A stack of six layers of electrons and holes

Fermions with the Coulomb interaction fill parallel planes, each with density 1/(πr_s²) and a neutralizing background in that plane, with no tunnelling. In Hartree units, we bound the ground-state energy per particle, ε, for d = 1.5, 4 and 8.

Layer | Height z | Charge | r_s | Flavours | Principal masses
1 | 0 | −1 | 3 | 2 | 1
2 | d | −1 | 3 | 4 | 1
3 | 3d | −1 | 3 | 4 | 2, 4
4 | 4d | 1 | 8 | 4 | 1
5 | 6d | −1 | 3 | 2 | 1, 2
6 | 8d | −1 | 3 | 6 | 0.5

Bounds on ε are rounded outwards (lower ones down, upper ones up). Gaps and the trial's gain come from the printed numbers.

A layer with ν flavours has kinetic energy at least t = 1/(ν m r_s²), and its Fermi sea has the exchange energy −8/(3π√ν r_s), with m the masses' geometric mean and exchange reduced by the ellipse. From above, each layer is independently a sea, a polarized sea or a crystal (a polarized determinant of Gaussians on a triangular lattice). Let x be its share of the particles.

Layer | Share x | t | Exchange | Best state | Kinetic | Potential
1 | 64/329 | 0.0556 | −0.200 | polarized | 0.1111 | −0.2829
2 | 64/329 | 0.0278 | −0.141 | polarized | 0.1111 | −0.2829
3 | 64/329 | 0.00982 | −0.140 | crystal | 0.0598 | −0.3144
4 | 9/329 | 0.00391 | −0.0531 | crystal | 0.0224 | −0.1179
5 | 64/329 | 0.0393 | −0.199 | polarized | 0.0786 | −0.2808
6 | 64/329 | 0.0370 | −0.116 | sea | 0.0370 | −0.1155
So Σxt = 0.0331 and ε ≤ −0.173.

From below (Onsager, Lieb–Narnhofer), smear each charge of layer i, and its background, over a ball of radius Rᵢ, and let zᵢⱼ be the layers' distances. By Newton's theorem that can only lower repulsion, and leaves attraction alone if Rᵢ + Rⱼ ≤ zᵢⱼ. The smeared energy is positive, once the self-energies 3x/(5R) are added. A sheet's potential is −2πn|z|, so unsmearing the backgrounds costs xᵢ⟨|zᵢⱼ + h − h′| − zᵢⱼ⟩/r_s,j² for each ordered pair of layers, h and h′ being heights in their balls. Within a layer that's 18xR/(35r_s²). For hollow shells 3/5 and 18/35 become 1/2 and 2/3.

d = 1.5 | 1 | 2 | 3 | 4 | 5 | 6
R | 2.52 | 2.51 | 1.08 | 0.42 | 2.58 | 2.93
R/r_s | 0.84 | 0.84 | 0.36 | 0.053 | 0.86 | 0.98
self-energy | 0.0463 | 0.0465 | 0.1081 | 0.0391 | 0.0452 | 0.0398
own background | 0.0280 | 0.0279 | 0.0120 | 0.0001 | 0.0287 | 0.0326
Opposite charges about touch for 3–4 (1.08 + 0.42 ≤ 1.5) and 4–5 (0.42 + 2.58 ≤ 3). The overlap 1–2 (2.52 + 2.51 > 1.5) costs 0.0129 and 5–6 (2.58 + 2.93 > 3) costs 0.0020. The remaining overlap 2–3 costs less than 0.0001. So ε ≥ 0.0331 − 0.3250 − 0.1293 − 0.0150, which certifies −0.437.

d = 4 | 1 | 2 | 3 | 4 | 5 | 6
R | 3.09 | 3.09 | 2.52 | 1.48 | 3.24 | 3.24
R/r_s | 1.0 | 1.0 | 0.84 | 0.19 | 1.1 | 1.1
self-energy | 0.0378 | 0.0378 | 0.0463 | 0.0111 | 0.0360 | 0.0360
own background | 0.0343 | 0.0343 | 0.0280 | 0.0003 | 0.0360 | 0.0360
Opposite charges about touch for 3–4 (2.52 + 1.48 ≤ 4). The overlap 1–2 (3.09 + 3.09 > 4) costs 0.0007. So ε ≥ 0.0331 − 0.2050 − 0.1689 − 0.0007, which certifies −0.342.

d = 8 | 1 | 2 | 3 | 4 | 5 | 6
R | 3.2 | 3.2 | 3.2 | 4.8 | 3.2 | 3.2
R/r_s | 1.1 | 1.1 | 1.1 | 0.60 | 1.1 | 1.1
self-energy | 0.0365 | 0.0365 | 0.0365 | 0.0034 | 0.0365 | 0.0365
own background | 0.0356 | 0.0356 | 0.0356 | 0.0011 | 0.0356 | 0.0356
Opposite charges about touch for 3–4 (3.2 + 4.8 ≤ 8). No two layers' balls overlap. So ε ≥ 0.0331 − 0.1859 − 0.1791, which certifies −0.332.

ε ≥ | d = 1.5 | d = 4 | d = 8
equal shells | −0.688 (R = 0.75) | −0.362 (R = 2) | −0.348 (R = 2.6)
unequal shells | −0.428 | −0.352 | −0.346
unequal balls | −0.437 | −0.342 | −0.332
best gap/0.206, the trial's gain over Σxt | 124% | 82% | 77%